A ring of 14 squares around 1/3 of a flux quantum

· A · · ·
B C D E F
G H ○ ○ I
J K L M N

A flux f = 1/3 threads the hole ○, and the lettered unit squares are field-free, with Neumann walls. Bound the lowest eigenvalue λ₁ of the continuum magnetic Laplacian.

Bounds, including those on the difference between two levels, are rounded outwards (lower ones down, upper ones up). Gaps and that difference come from the printed bounds.

For an upper bound, let ψ have constant modulus, and let its phase change only across the strips from the hole to the outside: D, E, I, L and M of length 1; GH of length 2. They add like resistors, to Σ1/length = 11/2, so λ₁ ≤ (2π/3)²/(14×11/2) ≤ 0.0570.

From below, split ψ into its means on the squares and a remainder, which costs at least π². That gives 1/λ₁ ≤ 1/a + 1/π², where a is the lowest level of the squares' graph Laplacian, with the phase 2π/3 on KL. Less 0.0316, that matrix has these Gaussian pivots:

square | neighbours | diagonal | pivot
A | C | 0.9684 | 0.968
B | C G | 1.9684 | 1.968
C | A B D H | 3.9684 | 2.428
D | C E | 1.9684 | 1.556
E | D F | 1.9684 | 1.326
F | E I | 1.9684 | 1.214
G | B H J | 2.9684 | 2.304
H | C G K | 2.9684 | 1.619
I | F N | 1.9684 | 1.114
J | G K | 1.9684 | 1.324
K | H J L | 2.9684 | 0.931
L | K M | 1.9684 | 0.894
M | L N | 1.9684 | 0.850
N | I M | 1.9684 | 0.0018

All 14 are positive, so a > 0.0316 and λ₁ ≥ 0.0314. On Crouzeix–Raviart triangles of diameter h:

h | edges | Liu's bound | linear Ritz | gap/Ritz | time
1 | 96 | 0.0346 | 0.0423 | 18% | 10 ms
1/2 | 360 | 0.0365 | 0.0396 | 7.8% | 20 ms
1/4 | 1392 | 0.0373 | 0.0386 | 3.4% | 30 ms
1/8 | 5472 | 0.03768 | 0.03817 | 1.3% | 0.2 s

Given Liu's bound on a higher level, Lehmann–Goerisch with quartic elements encloses two.

f | graph bound | given | λ₁ | λ₂ | strips' bound
1/12 | 0.00208 | λ₃ ≥ 0.506 | 0.002506 to 0.002508 | 0.2713 to 0.2714 | π²/2772 ≤ 0.00357
1/6 | 0.00829 | λ₃ ≥ 0.544 | 0.009945 to 0.009947 | 0.2424 to 0.2425 | π²/693 ≤ 0.0143
1/4 | 0.0182 | λ₃ ≥ 0.593 | 0.02201 to 0.02202 | 0.2075 to 0.2076 | π²/308 ≤ 0.0321
1/3 | 0.0314 | λ₃ ≥ 0.648 | 0.03791 to 0.03792 | 0.1730 to 0.1731 | 4π²/693 ≤ 0.0570
5/12 | 0.0458 | λ₃ ≥ 0.704 | 0.05516 to 0.05517 | 0.1440 to 0.1441 | 25π²/2772 ≤ 0.0891
1/2 | 0.0537 | λ₃ ≥ 0.748 | 0.06464 to 0.06465 | 0.1304 to 0.1305 | π²/77 ≤ 0.129

At f = 1/2 they avoid crossing by 0.0657 to 0.0659, and the lower quartic state has these probabilities, in percent and uncertified:

   · 11.8    ·    ·    ·
12.3 11.0  7.4  3.4  1.1
12.0 10.8    ○    ○  0.1
11.7  9.8  5.9  2.2  0.5